Concavity in a coupling for the transverse-field Ising model on two triangles that share a side

The bonds ⟨ij⟩ are 1–2, 1–3, 2–3, 2–4, 3–4. With Pauli matrices, H = Σ J ZᵢZⱼ − Σ h Xᵢ. Bound the lowest eigenvalue E(h) over the whole range given, and at its midpoint the ground-state mean O of dH/dh, which is −Σ Xᵢ.
  (a) J = −1 on 2–3 and −2 elsewhere; 1 ≤ h ≤ 5
  (b) J = 1; 1 ≤ h ≤ 3
  (c) J = 1 on 2–3 and −3 elsewhere; 2 ≤ h ≤ 6

Bounds are rounded outwards (lower ones down, upper ones up). Percentages come from the rounded numbers as printed.

(a) No off-diagonal element is positive, so by Perron–Frobenius some ground state is nonnegative and has every symmetry. Up to the site permutations (1 4) and (2 3), and flipping all spins, the amplitudes (with their weights) are ψ₁ on ↑↑↑↑ (2), ψ₂ on ↓↑↑↑ (4), ψ₃ on ↑↓↑↑ (4), ψ₄ on ↓↓↑↑ (4), ψ₅ on ↓↑↑↓ (2). The weight w counts the configurations that share an amplitude. H is symmetric for the squared norm Σ wψ², and ⟨H⟩ = Σ wψ(Hψ)/Σ wψ². On the amplitudes, H acts as
  (Hψ)₁ = −9ψ₁ − 2hψ₂ − 2hψ₃
  (Hψ)₂ = −hψ₁ − ψ₂ − 2hψ₄ − hψ₅
  (Hψ)₃ = −hψ₁ + ψ₃ − 2hψ₄ − hψ₅
  (Hψ)₄ = −2hψ₂ − 2hψ₃ + ψ₄
  (Hψ)₅ = −2hψ₂ − 2hψ₃ + 7ψ₅

For any positive ψ, the lowest level is a weighted average of the entry-by-entry ratios Hψ/ψ, as the overlap of ψ with that nonnegative ground state shows. So the least ratio is a lower bound (Barta). Barta's bound at the two ends:
  at h = 1, ψ = (36, 5, 4, 2, 2) gives Hψ = (−342, −47, −38, −16, −4) and E ≥ −19/2 = −9.5
  at h = 5, ψ = (35, 22, 20, 19, 15) gives Hψ = (−735, −462, −420, −401, −315) and E ≥ −401/19 ≥ −21.11
A minimum of linear functions is concave, so in between E lies above the chord through these bounds: E ≥ −6.5975 − 2.9025h.

The trial state (15, 7, 6, 5, 4) gives
  E ≤ [−4050 − 196 + 144 + 100 + 224 + (−780 − 812 − 696 − 520 − 208)h]/(450 + 196 + 144 + 100 + 32) = (−3778 − 3016h)/922,
so −15.305 ≤ E(3) ≤ −13.91. The midpoint's ground state is a trial state at both ends, so E(midpoint ± s) ≤ E(midpoint) ± sO. Thus (−21.11 + 13.91)/2 ≤ O ≤ (−13.91 + 9.5)/2, or −3.600 ≤ O ≤ −2.205. Numerically (uncertified) E(3) ≈ −13.925 and O ≈ −3.191, so the range is 44% of |O|.

(b) Now
  (Hψ)₁ = 5ψ₁ − 2hψ₂ − 2hψ₃
  (Hψ)₂ = −hψ₁ + ψ₂ − 2hψ₄ − hψ₅
  (Hψ)₃ = −hψ₁ − ψ₃ − 2hψ₄ − hψ₅
  (Hψ)₄ = −2hψ₂ − 2hψ₃ − ψ₄
  (Hψ)₅ = −2hψ₂ − 2hψ₃ − 3ψ₅

Barta's bound at the two ends:
  at h = 1, ψ = (10, 19, 29, 25, 51) gives Hψ = (−46, −92, −140, −121, −249) and E ≥ −83/17 ≥ −4.89
  at h = 3, ψ = (31, 41, 48, 47, 57) gives Hψ = (−379, −505, −594, −581, −705) and E ≥ −99/8 ≥ −12.38
The chord gives E ≥ −1.145 − 3.745h.

The trial state (6, 9, 12, 11, 15) gives
  E ≤ [360 + 324 − 576 − 484 − 1350 + (−504 − 1548 − 2064 − 1848 − 1260)h]/(72 + 324 + 576 + 484 + 450) = (−1726 − 7224h)/1906,
so −8.635 ≤ E(2) ≤ −8.48. The ends then give (−12.38 + 8.48) ≤ O ≤ (−8.48 + 4.89), or −3.900 ≤ O ≤ −3.590. Numerically E(2) ≈ −8.490 and O ≈ −3.801, so the range is 8.2% of |O|.

(c) Now
  (Hψ)₁ = −11ψ₁ − 2hψ₂ − 2hψ₃
  (Hψ)₂ = −hψ₁ + ψ₂ − 2hψ₄ − hψ₅
  (Hψ)₃ = −hψ₁ − ψ₃ − 2hψ₄ − hψ₅
  (Hψ)₄ = −2hψ₂ − 2hψ₃ − ψ₄
  (Hψ)₅ = −2hψ₂ − 2hψ₃ + 13ψ₅

Barta's bound at the two ends:
  at h = 2, ψ = (59, 12, 14, 9, 5) gives Hψ = (−753, −152, −178, −113, −39) and E ≥ −753/59 ≥ −12.77
  at h = 6, ψ = (60, 35, 38, 36, 23) gives Hψ = (−1536, −895, −968, −912, −577) and E ≥ −128/5 = −25.6
The chord gives E ≥ −6.355 − 3.2075h.

The trial state (14, 6, 7, 6, 3) gives
  E ≤ [−4312 + 144 − 196 − 144 + 234 + (−728 − 696 − 812 − 624 − 156)h]/(392 + 144 + 196 + 144 + 18) = (−4274 − 3016h)/894,
so −19.185 ≤ E(4) ≤ −18.27. The ends then give (−25.6 + 18.27)/2 ≤ O ≤ (−18.27 + 12.77)/2, or −3.665 ≤ O ≤ −2.750. Numerically E(4) ≈ −18.287 and O ≈ −3.374, so the range is 27% of |O|.